A rational local energy for a three-term power-law potential in three dimensions

(a) A particle in three dimensions has H = −∇² + V with V = r³/2 + 2r + 6/r² (ħ²/2m = 1). E₀ is its lowest energy. Bound E₀ by Barta's inequality, with a polynomial factor in the positive function, and by a trial state.
(b) As in (a), with V = r³ + 2r + 6/r².
(c) As in (a), with V = 4r³ + 2r + 6/r².

Bounds are rounded outwards (lower ones down, upper ones up). Gaps and percentages come from the rounded numbers as printed.

(a) The ground state has no node, so work among radial states. Here ∇²ψ = ψ″ + 2ψ′/r, with weight r².

If ψ > 0 and U = Hψ/ψ, the energy of any gψ is ∫ψ²(g′² + Ug²) with the same weight, so E₀ ≥ inf U.

Take ψ = φ = r² e^(−2r). Then
  ψ′/φ = 2/r − 2
  ∇²ψ/φ = 4 − 12/r + 6/r²
  U = r³/2 + 2r − 4 + 12/r
  r(U − 69/8) = r⁴/2 + 2r² − 101r/8 + 12 = (r − 3/2)²(r²/2 + 3r/2 + 16/3) + r²/24 ≥ 0
so E₀ ≥ 69/8 = 8.625.

Take ψ = (1 − 2r + 5r²/2)φ with φ = r² e^(−7r/2). It is positive, as 5r²/2 − 2r + 1 = (r − 1)² + 3r²/2. Then
  ψ′/φ = −35r²/4 + 17r − 19/2 + 2/r
  ∇²ψ/φ = 245r²/8 − 112r + 473/4 − 45/r + 6/r²
  U = (5r⁵/4 − r⁴ + 11r³/2 − 277r²/8 + 114r − 413/4 + 33/r)/(1 − 2r + 5r²/2)
  r(5r² − 4r + 2)(U − 4787/500) = 5r⁶/2 − 2r⁵ + 11r⁴ − 2928r³/25 + 33287r²/125 − 28206r/125 + 66 = (r − 4/5)²[(r − 8/5)²(5r²/2 + 10r + 31/5) + 32(r − 13/8)² + 748/88125] + (117649/176250)(r − 2782/1715)² ≥ 0
so E₀ ≥ 4787/500 = 9.574.

Upper bound. The mean energy of any trial state is at least E₀. The state ψ = r² e^(−a²r²/2) has ⟨rⁿ⁺²⟩/⟨rⁿ⟩ = (n + 7)/(2a²) and ⟨r⟩ = 16/(5√π·a), and kinetic energy 11a²/10. So ⟨H⟩ = 11a²/10 + 32/(5√π·a³) + 32/(5√π·a) + 12a²/5, which has a minimum near a = 1.18, and a = 7/6 gives E₀ ≤ 539/360 + 6912/(1715√π) + 192/(35√π) + 49/15 < 10.133.

So 9.574 ≤ E₀ ≤ 10.133, a gap of 19% of the zero-point energy (2.91). Numerically (uncertified) E₀ ≈ 10.1288. On the same scale the lower bounds 8.625 and 9.574 miss it by 52% and 19%, and the upper by 0.14%.

(b) Take ψ = φ = r² e^(−2r). Then
  ψ′/φ = 2/r − 2
  ∇²ψ/φ = 4 − 12/r + 6/r²
  U = r³ + 2r − 4 + 12/r
  r(U − 10) = r⁴ + 2r² − 14r + 12 = r(r − 4/3)²(r + 8/3) + (22/3)(r − 23/18)² + 13/486 ≥ 0
so E₀ ≥ 10.

Take ψ = (1 − 5r/2 + 7r²/2)φ with φ = r² e^(−4r). It is positive, as 7r²/2 − 5r/2 + 1 = (7/2)(r − 5/14)² + 31/56. Then
  ψ′/φ = −14r² + 24r − 23/2 + 2/r
  ∇²ψ/φ = 56r² − 180r + 166 − 54/r + 6/r²
  U = (7r⁵/2 − 5r⁴/2 + 8r³ − 61r² + 182r − 145 + 39/r)/(1 − 5r/2 + 7r²/2)
  r(7r² − 5r + 2)(U − 67/6) = 7r⁶ − 5r⁵ + 16r⁴ − 1201r³/6 + 2519r²/6 − 937r/3 + 78 = (r − 3/2)²[(r − 2/3)²(7r² + 2038r/81 + 78) + 40r²/243 + 164r/729] + 14r⁵/81 + r⁴/324 ≥ 0
so E₀ ≥ 67/6 > 11.166.

Upper bound. The state ψ = r² e^(−a²r²/2) has ⟨rⁿ⁺²⟩/⟨rⁿ⟩ = (n + 7)/(2a²) and ⟨r⟩ = 16/(5√π·a), and kinetic energy 11a²/10. So ⟨H⟩ = 11a²/10 + 64/(5√π·a³) + 32/(5√π·a) + 12a²/5, which has a minimum near a = 1.32, and a = 4/3 gives E₀ ≤ 88/45 + 27/(5√π) + 24/(5√π) + 64/15 = 56/9 + 51/(5√π) < 11.977.

So 11.166 ≤ E₀ ≤ 11.977, a gap of 22% of the zero-point energy (3.68). Numerically (uncertified) E₀ ≈ 11.9679. On the same scale the lower bounds 10.000 and 11.166 miss it by 53% and 22%, and the upper by 0.25%.

(c) Take ψ = φ = r² e^(−3r). Then
  ψ′/φ = 2/r − 3
  ∇²ψ/φ = 9 − 18/r + 6/r²
  U = 4r³ + 2r − 9 + 18/r
  r(U − 89/6) = 4r⁴ + 2r² − 143r/6 + 18 = 4(r² − 7/6)² + (34/3)(r − 143/136)² + 125/4896 ≥ 0
so E₀ ≥ 89/6 > 14.83.

Take ψ = (1 − 3r + 6r²)φ with φ = r² e^(−5r). It is positive, as 6r² − 3r + 1 = 6(r − 1/4)² + 5/8. Then
  ψ′/φ = −30r² + 39r − 14 + 2/r
  ∇²ψ/φ = 150r² − 375r + 265 − 66/r + 6/r²
  U = (24r⁵ − 12r⁴ + 16r³ − 156r² + 377r − 229 + 48/r)/(1 − 3r + 6r²)
  r(6r² − 3r + 1)(U − 83/5) = 24r⁶ − 12r⁵ + 16r⁴ − 1278r³/5 + 2134r²/5 − 1228r/5 + 48 = (r − 1/2)²[(r − 7/6)²(24r² + 68r + 84) + 64(r − 749/720)² + 869/8100] + (r − 11/8)² + 59/320 ≥ 0
so E₀ ≥ 83/5 = 16.6.

Upper bound. The state ψ = r² e^(−a²r²/2) has ⟨rⁿ⁺²⟩/⟨rⁿ⟩ = (n + 7)/(2a²) and ⟨r⟩ = 16/(5√π·a), and kinetic energy 11a²/10. So ⟨H⟩ = 11a²/10 + 256/(5√π·a³) + 32/(5√π·a) + 12a²/5, which has a minimum near a = 1.69, and a = 5/3 gives E₀ ≤ 55/18 + 6912/(625√π) + 96/(25√π) + 20/3 < 18.13.

So 16.60 ≤ E₀ ≤ 18.13, a gap of 25% of the zero-point energy (6.13). Numerically (uncertified) E₀ ≈ 18.098. On the same scale the lower bounds 14.83 and 16.60 miss it by 53% and 24%, and the upper by 0.52%.